Temple and Schur bounds for Mn₄ as a centred triangle

Site 1 is Mn²⁺ (s = 5/2); sites 2, 3, 4 are Mn³⁺ (s = 2). H = Σ J Sᵢ·Sⱼ over 6 bonds (model values, cm⁻¹):
J = 20 on 2–3, 2–4, 3–4
J = 4 on 1–2, 1–3
J = 3 on 1–4
Bound E(S), the lowest energy of total spin S, and find the ground state's spin.

Bounds are rounded outwards (lower ones down, upper ones up), and the terms of Schur's sum are rounded up. Errors and differences come from the printed numbers.

With S(…) summing spins, H is H₀ = 20 S₂·S₄ + 20 S(2,4)·S₃ + 4 S₁·S(2,3,4) plus V = −S₁·S₄. If S(2,4) and S(2,3,4) have spins a and b, H₀ has Kambe's levels ε = 8 b(b+1) + 2 S(S+1) − 197.5. Also −S₁·S₄ ≥ −(5/2)×2 = −5.

By Weyl, a sector's nth level is at least its nth ε − 5; ρ is this bound for n = 2. Its first Kambe state has ⟨H⟩ = η ≥ E, where each bond of V adds J × projection factors × the dot product of the groups it joins. V's squared elements w to other states follow from 6j symbols, and only nonzero ones are listed. Temple gives E ≥ η − Σw/(ρ − η) if η < ρ. The Schur complement gives E ≥ L if L < ρ and Σ w/(ε − 5 − L) ≤ η − L.

S = 5/2, 18 multiplets: (a, b) = (2, 0) at ε = −180, (1, 1) at −164, (2, 1) at −164, (3, 1) at −164, …
  η = −180 + 0 = −180, and ρ = −169.
  To (1, 1) at −164: w = 49/8 = 6.125
  To (2, 1) at −164: w = 35/8 = 4.375
  To (3, 1) at −164: w = 7
  Temple: E ≥ −180 − 17.5/11 ≥ −181.60.
  Schur: L = −181.42 works, as 6.125/12.42 + 4.375/12.42 + 7/12.42 ≤ 0.4932 + 0.3523 + 0.5637 = 1.4092 ≤ 1.42.

S = 3/2, 15 multiplets: (a, b) = (1, 1) at ε = −174, (2, 1) at −174, (3, 1) at −174, (0, 2) at −142, …
  η = −174 − 1×(−1/4)×(−7/2) = −174.875. The lowest ε is degenerate, so Weyl's E ≥ −179 stands.

Diagonalization certifies −181.01214 ≤ E(5/2) ≤ −181.01213. Errors from that upper end, relative to η − E ≈ −180 + 181.01213 = 1.01213, with Schur and Ritz keeping the lowest Kambe states exactly:
  Weyl: ≥ −185 (394%)
  Temple: ≥ −181.60 (58%)
  1 state: ≥ −181.42 (40%), ≤ −180 (100%)
  4 states: ≥ −181.0140 (0.18%), ≤ −180.999 (1.3%)
  9 states: ≥ −181.01215 (<0.01%), ≤ −181.01212 (<0.01%)
Second-order perturbation theory, −180 − 6.125/16 − 4.375/16 − 7/16 ≈ −181.094, is too low by 8.1% of η − E.

For other spins Weyl gives E(7/2) ≥ −155 from (1, 1), E(1/2) ≥ −153 from (0, 2), E(9/2) ≥ −105 from (0, 2), and no less for the rest. So S = 5/2 is lowest, by between −179 + 181.01213 = 2.01213 and −174.875 + 181.01214 = 6.13714 cm⁻¹.